Rabi model: lowest level of a sector

A doublet (σz = ±1, σ₊ = σ₋† = |↑⟩⟨↓|) couples to an untruncated oscillator a. In units of a's quantum,
H = a†a + 0.5σz + 1.5(a + a†)(σ₊ + σ₋).
Enclose the lowest energy E among the states that H connects to |0,↑⟩ (no quanta).

Bounds, which may include a small safety margin, are rounded outwards (lower ones down, upper ones up). Gaps, misses and percentage errors come from the printed numbers.

aσ₋ annihilates |0,↑⟩, and a†σ₋ and a†σ₊ alternately generate |0,↑⟩, |1,↓⟩, |2,↑⟩, |3,↓⟩, |4,↑⟩, …. In this chain d(n) = ⟨n|H|n⟩ and β(n) = ⟨n−1|H|n⟩², counting sites from 0.
|2j,↑⟩: d(2j) = 2j + 0.5, β(2j) = 2.25(2j).
|2j+1,↓⟩: d(2j+1) = (2j+1) − 0.5 = 2j + 0.5, β(2j+1) = 2.25(2j+1).
Thus d = 0.5, 0.5, 2.5, 2.5, 4.5, 4.5, 6.5, 6.5, … and β = 0, 2.25, 4.5, 6.75, 9, 11.25, 13.5, 15.75, ….

For any weight q > 0, a link can lower the energy by at most qψ(n)² + (β/q)ψ(n−1)², by a completed square. So H ≥ diag R, with R(n) = d(n) − q(n) − β(n+1)/q(n+1) and q(0) = 0. The weights q(2j) = 2j and q(2j+1) = 0.75(2j+1) give
R(2j) = 2j + 0.5 − 2j − 3 = −2.5,
R(2j+1) = 2j + 0.5 − 0.75(2j+1) − 2.25 = 0.5j − 2.5.
So R = −2.5, −2.5, −2.5, −2, −2.5, … and E ≥ R(0) = −2.5.

Now keep sites 0 to 10 exact. For the tail, q(2j) = 0.75(2j) and q(2j+1) = 0.75(2j+1) give
R(2j) = 2j + 0.5 − 0.75(2j) − 3 = 0.5j − 2.5,
R(2j+1) = 2j + 0.5 − 0.75(2j+1) − 3 = 0.5j − 3.25.
Beyond site 10, R(n) ≥ R(11) = −0.75 ≥ x = −2.277, so there the pivots of H − x, eliminated inwards by p(n) = d(n) − x − β(n+1)/p(n+1), are at least q(n). From q(11) = 8.25, rounding down:
p(10): 12.777 − 24.75/8.25 → 9.777
p(9): 10.777 − 22.5/9.777 → 8.475
p(8): 10.777 − 20.25/8.475 → 8.387
p(7): 8.777 − 18/8.387 → 6.63
p(6): 8.777 − 15.75/6.63 → 6.401
p(5): 6.777 − 13.5/6.401 → 4.667
p(4): 6.777 − 11.25/4.667 → 4.366
p(3): 4.777 − 9/4.366 → 2.715
p(2): 4.777 − 6.75/2.715 → 2.29
p(1): 2.777 − 4.5/2.29 → 0.811
p(0): 2.777 − 2.25/0.811 → 0.002
All are positive, so E ≥ −2.277. The state ψ = (27, −50, 46, −44, 30, −22, 13, −7, 4, −2, 1) has Σψ² = 8904 and Σdψ² = 364.5 + 1250 + 5290 + 4840 + 4050 + 2178 + 1098.5 + 318.5 + 136 + 34 + 10.5 = 19570, and the links subtract 2(1350√2.25 + 2300√4.5 + 2024√6.75 + 1320√9 + 660√11.25 + 286√13.5 + 91√15.75 + 28√18 + 8√20.25 + 2√22.5) ≥ 39825, so ⟨H⟩ ≤ (19570 − 39825)/8904 ≤ −2.274.

The coupling lowers the level by S = d(0) − E ≈ 2.78. Each row is a separate certificate, whose pivots keep more digits than the worked ones.
last site kept | lower (pivots) | upper (chain cut there) | gap/S | time
1 | −3.13 | −0.99 | 0.77 | 2 ms
3 | −2.61 | −1.95 | 0.24 | 2 ms
5 | −2.35 | −2.20 | 0.054 | 4 ms
8 | −2.2772 | −2.2733 | 0.0014 | 4 ms
12 | −2.2760207 | −2.2760117 | 3.2e-6 | 3 ms
15 | −2.276018196 | −2.276018154 | 1.5e-8 | 3 ms

The bound −2.5 misses by 8.1% of S, of which 77% is ⟨R⟩ − R(0) and 23% the dropped squares. Uncertified, ⟨a†a⟩ ≈ 2.26 and ⟨σz⟩ ≈ −0.114.

Site 0 has the same d as a neighbour, so nondegenerate perturbation theory about it doesn't exist. Without the even links (rotating-wave approximation) the lowest level is in the pair |0,↑⟩, |1,↓⟩, at 0.5 − √(0² + 2.25) ≈ −1.0000, which is too high by 46% of S.

With the couplings scaled by λ, new round weights, and the miss and S taken from each row's upper bound:
λ | bound from the least R | E | its miss/S
0.25 | −0.063 | [0.057, 0.058] | 27%
0.5 | −0.6250 | [−0.5260, −0.5259] | 9.7%
1.5 | −6.025 | [−5.076, −5.075] | 17%
2 | −9.500 | [−9.008, −9.007] | 5.2%
3 | −20.750 | [−20.254, −20.253] | 2.4%